Lower bounds from spin-reflection positivity for a C₁₁H₁₁ non-Kekulé triradical with one square in the Hubbard model

The molecule is C₁₁H₁₁, with the SMILES [CH2]C(=C)C([CH2])=CC1=CC([CH2])=C1. Its 11 carbons, numbered in that order, have one π orbital each, and the 11 bonds are 1–2–3, 4–5, 6–7–8–9–10, 2–4, 4–6, 7–11 and 9–11. The Hamiltonian is H = −t Σ hᵢⱼ + U Σ nᵢ↑nᵢ↓, where hᵢⱼ = Σσ (c†ᵢσ cⱼσ + h.c.) hops along a bond. Here t = 1 and U = 3, so energies are in units of t.

E(M) is the lowest energy of this finite lattice model with 11 π electrons and Sᶻ = M, that is, with total spin at least M. We certify these energies and the spin gap.

Bounds are rounded outwards (lower ones down, upper ones up), unless marked ≈. Differences and percentages come from the printed numbers, and errors marked < are rounded up.

Atoms 2, 5, 6, 8, 10 and 11 form one sublattice, against five in the other, and we start from half the difference, M = 1/2. Exchange particles and holes for the down spins, with a sign on one sublattice. A state becomes a 462×462 matrix W, indexed by the occupations a of six up electrons and b of six down holes. H acts as L(W) = TW + WT + D∘W, where T is the spinless hopping, ∘ multiplies entries, and D(a, b) = 18 − 3a·b. The cross term is minus a Gram matrix.

Replacing a Hermitian W by |W| can't raise that term and changes no other, so some lowest state has W₀ ⪰ 0 (Lieb). If W ≻ 0 and L(W) ⪰ eW, then E(1/2) tr(W₀W) = tr(W₀L(W)) ≥ e tr(W₀W). This matrix form of Barta's bound needs only 462×462 factorizations for 213,444 amplitudes. The Hückel levels are ±2.305, ±1.959, ±1.156, ±0.717 and 0 (three times). W = 1 has L(W) = 2T, so the lowest six give e ≈ 2×(−6.137) = −12.274. The best determinant found gives −6.13717 and a converged Lanczos vector −6.88428. Errors below are measured from the latter, as shares of the correlation energy between the two, 0.74711.

The matrix exp(−βT) is a projected spin-density-wave state, and multiplying its entries by exp(−gD), a Gutzwiller factor, keeps it positive. With tr W² = 1 and δ = 10⁻⁷ added to the diagonal, the largest e and the Rayleigh quotient bracket E(1/2) (a dash is below −100):

β | g = 0 | g = 0.05 | g = 0.1 | g = 0.2 | g = 0.3
0.3 | [−8.7, −5.0] | [−9.0, −4.6] | [−9.3, −4.1] | [−9.9, −3.3] | [−10.4, −2.6]
0.5 | [−11.3, −6.09] | [−7.9, −5.92] | [−8.2, −5.6] | [−8.9, −4.8] | [−9.6, −3.8]
0.7 | [−40, −6.31] | [−12.5, −6.40] | [−7.63, −6.31] | [−8.3, −5.7] | [−9.0, −4.8]
1.5 | [–, −5.7] | [−43, −6.29] | [−16.4, −6.63] | [−8.1, −6.70] | [−8.2, −6.13]
3 | [–, −5.2] | [−59, −5.89] | [−28, −6.35] | [−14.4, −6.68] | [−11.9, −6.32]
10 | [–, −5.0] | [−89, −5.7] | [−54, −6.21] | [−49, −6.59] | [−47, −6.29]

The best lower bound here, at β = 0.7 and g = 0.1, errs by 100%, and the best upper bound, at β = 1.5 and g = 0.2, by 25%. Lanczos vectors grown from W = 1 needn't be positive, so δ is tuned for their lower bounds.

steps | least eigenvalue of W | δ | E(1/2) ≥ | error | E(1/2) ≤ | error
4 | −0.02 | 0.03 | −8.24 | 181% | −6.002 | 118%
8 | −0.006 | 0.03 | −8.02 | 152% | −6.786 | 13%
12 | −0.002 | 0.03 | −8.83 | 260% | −6.869 | 2.0%
16 | −4×10⁻⁴ | 0.003 | −8.21 | 177% | −6.8793 | 0.67%
24 | −2×10⁻⁴ | 0.001 | −7.58 | 93% | −6.8813 | 0.40%
32 | −2×10⁻⁴ | 0.001 | −7.93 | 140% | −6.8827 | 0.21%
48 | 4×10⁻⁶ | 3×10⁻⁵ | −6.940 | 7.5% | −6.88428 | <0.002%

After 116 Lanczos steps, W's eigenvalues begin 0.691, 0.359, 0.292, 0.194 and 0.178. With δ = 10⁻⁹ it proves −6.88429 ≤ E(1/2) ≤ −6.88428, in 3.8 s. Other sectors go the same way.

M | size of W | free electrons | E(M) ≥ | E(M) ≤ | E(M) − E(M − 1)
1/2 | 462 | −12.274 | −6.8843 | −6.8842 | –
3/2 | 330 | −12.274 | −6.8488 | −6.8487 | [0.0354, 0.0356]
5/2 | 165 | −10.840 | −6.0526 | −6.0524 | [0.7961, 0.7964]
7/2 | 55 | −8.528 | −4.7957 | −4.7956 | [1.2567, 1.2570]
9/2 | 11 | −4.610 | −2.5603 | −2.5601 | [2.2353, 2.2356]
11/2 | 1 | 0.000 | 0.0000 | 0.0000 | [2.5601, 2.5603]

So the ground state is a doublet, and the lowest state of higher spin is 0.0354 to 0.0356 above it, against 0.000 for free electrons.